Order of two Bloch levels at X in a face-centred cubic lattice with space group F23

A particle in the infinite continuum has H = −∇² + V, with

V = −6 C₁ + 3 C₂ − 0.5 C₃
C₁ = sin x sin y sin z
C₂ = sin 2x sin 2y sin 2z
C₃ = cos(4x + 2z) + cos(4x − 2z) + cyclic

Lengths are in units of a/2π and energies of (2πħ/a)²/2m, for a cube of side a. Reciprocal vectors G = (h, j, l) have integer entries that are all even or all odd, and |G|² = h² + j² + l².

At Bloch vector k = (1, 0, 0), sector A is even under (x, y, z) → (−x, −y, z) and (−x, y, −z). Sector B is odd under (−x, −y, z) and (−x, y, −z). Bound their lowest levels, E_A and E_B, and Δ = E_B − E_A. “+ cyclic” adds the two images, under x → y → z → x, of all the terms before it in its sum.

Bounds are rounded outwards (lower ones down, upper ones up), and each term in a sum's upper bound is rounded up. Percentages, and bounds on Δ for this V, come from the printed numbers.

Term by term V ≥ −(6×1 + 3×1 + 0.5×6) = −12, and subdividing the cell proves V ≥ v = −6.65.

Sector A has symmetrized waves of kinetic energy 1, 2, 5, …, of which nine are needed.

function | kinetic energy t | mean square
f₁ = cos x | 1 | 1/2
f₂ = sin 2x sin y sin z | 6 | 1/8
f₃ = sin x sin 2y sin 2z | 9 | 1/8
f₄ = cos 3x cos 2z | 13 | 1/4
f₅ = sin 3x sin 2y sin 2z | 17 | 1/8
f₆ = cos x cos 4y | 17 | 1/4
f₇ = cos x cos 2y cos 4z | 21 | 1/8
f₈ = cos 3x cos 4y | 25 | 1/4
f₉ = cos 5x cos 2z | 29 | 1/4

C₁f₁ = (1/2) f₂
C₂f₁ = (1/2) f₃ + (1/2) f₅
C₃f₁ = f₄ + f₆ + 2 f₇ + f₈ + f₉
Vf₁ = −3 f₂ + 1.5 f₃ − 0.5 f₄ + 1.5 f₅ − 0.5 f₆ − f₇ − 0.5 f₈ − 0.5 f₉

So f₁ has energy θ = 1, and squared couplings (after normalization) w₂ = 3²/4 = 2.25, w₃ = 1.5²/4 = 0.5625, w₄ = 0.5²/2 = 0.125, w₅ = 1.5²/4 = 0.5625, w₆ = 0.5²/2 = 0.125, w₇ = 1²/4 = 0.25, w₈ = 0.5²/2 = 0.125 and w₉ = 0.5²/2 = 0.125. Orthogonal to f₁, H ≥ t + v ≥ 2 − 6.65 = −4.65. By the Schur complement, any E below −4.65 with Σ w/(t + v − E) ≤ θ − E is a lower bound. At E = −4.66 the sum is 2.25/4.01 + 0.5625/7.01 + 0.125/11.01 + 0.6875/15.01 + 0.25/19.01 + 0.125/23.01 + 0.125/27.01 ≤ 0.562 + 0.081 + 0.012 + 0.046 + 0.014 + 0.006 + 0.005 = 0.726, and θ − E = 5.66, so E_A ≥ −4.66. Temple's inequality gives nothing from f₁, since −4.65, the bound on the sector's second level, doesn't exceed θ. V averages −0.25 in f₂, so f₁ + u f₂ has energy (1 − 1.5 u + 1.4375 u²)/(1 + 0.25 u²), and u = 0.58 gives E_A ≤ 0.57.

Sector B starts at t = 1, 2, 5, …, of which ten are needed.

function | t | mean square
g₁ = sin x | 1 | 1/2
g₂ = sin y sin z | 2 | 1/4
g₃ = cos 2x sin y sin z | 6 | 1/8
g₄ = cos x sin 2y sin 2z | 9 | 1/8
g₅ = sin 3x cos 2z | 13 | 1/4
g₆ = cos 3x sin 2y sin 2z | 17 | 1/8
g₇ = sin x cos 4y | 17 | 1/4
g₈ = sin x cos 2y cos 4z | 21 | 1/8
g₉ = sin 3x cos 4y | 25 | 1/4
g₁₀ = sin 5x cos 2z | 29 | 1/4

C₁g₁ = (1/2) g₂ − (1/2) g₃
C₂g₁ = (1/2) g₄ − (1/2) g₆
C₃g₁ = −g₅ − g₇ + 2 g₈ + g₉ + g₁₀
Vg₁ = −3 g₂ + 3 g₃ + 1.5 g₄ + 0.5 g₅ − 1.5 g₆ + 0.5 g₇ − g₈ − 0.5 g₉ − 0.5 g₁₀

Here θ = 1, and w₂ = 3²/2 = 4.5, w₃ = 3²/4 = 2.25, w₄ = 1.5²/4 = 0.5625, w₅ = 0.5²/2 = 0.125, w₆ = 1.5²/4 = 0.5625, w₇ = 0.5²/2 = 0.125, w₈ = 1²/4 = 0.25, w₉ = 0.5²/2 = 0.125 and w₁₀ = 0.5²/2 = 0.125. E must stay below 2 − 6.65 = −4.65. At E = −5.43 the sum is 4.5/0.78 + 2.25/4.78 + 0.5625/7.78 + 0.125/11.78 + 0.6875/15.78 + 0.25/19.78 + 0.125/23.78 + 0.125/27.78 ≤ 5.770 + 0.471 + 0.073 + 0.011 + 0.044 + 0.013 + 0.006 + 0.005 = 6.393, and θ − E = 6.43, so E_B ≥ −5.43. Temple fails, as −4.65 ≤ θ. V averages 0 in g₂, so g₁ + u g₂ has energy (1 − 3 u + u²)/(1 + 0.5 u²), and u = 1.1 gives E_B ≤ −0.67.

So far −6 ≤ Δ ≤ 3.99, which leaves the order open. Now let P project on a sector's n functions of least kinetic energy, listed above or not. Ritz's upper bound ignores the rest. Schur's lower bound keeps the couplings to them, but lowers V to −6.65 among them. Aronszajn's lowers W = V + 6.65 ≥ 0 to WP(PWP)⁻¹PW, and also bounds the second level, which Temple's inequality needs.

sector | n | Ritz (upper) | Schur | Aronszajn | Temple | (upper − best lower)/splitting | time
A | 1 | 1.00 | −4.66 | −4.66 | no bound | 334% | 5 ms
A | 4 | 1.00 | −1.94 | −1.38 | no bound | 140% | 4 ms
A | 9 | 0.38 | 0.11 | 0.15 | −1.26 | 14% | 6 ms
A | 21 | 0.277 | 0.222 | 0.225 | −0.316 | 3.1% | 9 ms
A | 49 | 0.2403 | 0.2369 | 0.2370 | 0.1711 | 0.19% | 20 ms
A | 113 | 0.237534 | 0.237483 | 0.237483 | 0.235602 | 0.0030% | 60 ms
A | 214 | 0.23748908 | 0.23748815 | 0.23748814 | 0.23743457 | 5.5×10⁻⁵% | 0.2 s
B | 1 | 1.00 | −5.43 | −4.76 | no bound | 340% | 5 ms
B | 4 | −0.99 | −2.54 | −2.15 | −15.18 | 68% | 5 ms
B | 9 | −1.37 | −1.51 | −1.50 | −1.81 | 7.7% | 6 ms
B | 21 | −1.424 | −1.466 | −1.464 | −1.621 | 2.4% | 8 ms
B | 49 | −1.4548 | −1.4577 | −1.4576 | −1.4769 | 0.17% | 16 ms
B | 113 | −1.457159 | −1.457193 | −1.457193 | −1.457667 | 0.0020% | 48 ms

Hence −1.69468208 ≤ Δ ≤ −1.69464715, and B is lower. Among all the levels at this k (uncertified), E_A is band 2 and E_B is band 1.

First-order perturbation theory gives Δ = 0, missing the splitting. Second order gives 1 − 2.25/5 − 0.5625/8 − 0.125/12 − 0.6875/16 − 0.25/20 − 0.125/24 − 0.125/28 ≈ 0.404 for A, which is provably too high, by about 9.8% of |Δ|. For B it gives 1 − 4.5/1 − 2.25/5 − 0.5625/8 − 0.125/12 − 0.6875/16 − 0.25/20 − 0.125/24 − 0.125/28 ≈ −4.096, which is provably too low, by about 156% of |Δ|.

By Hellmann–Feynman, ⟨C⟩ is a level's slope in that term's amplitude. Every term has mean 0 in f₁ and g₁. The means in the converged states are uncertified, and the last column is proved.

term | mean in state A | in state B | Δ without the term
C₁ | 0.22 | 0.54 | [−0.00247, −0.00246]
C₂ | −0.11 | −0.06 | [−1.78, −1.77]
C₃ | 0.24 | 0.03 | [−1.82, −1.81]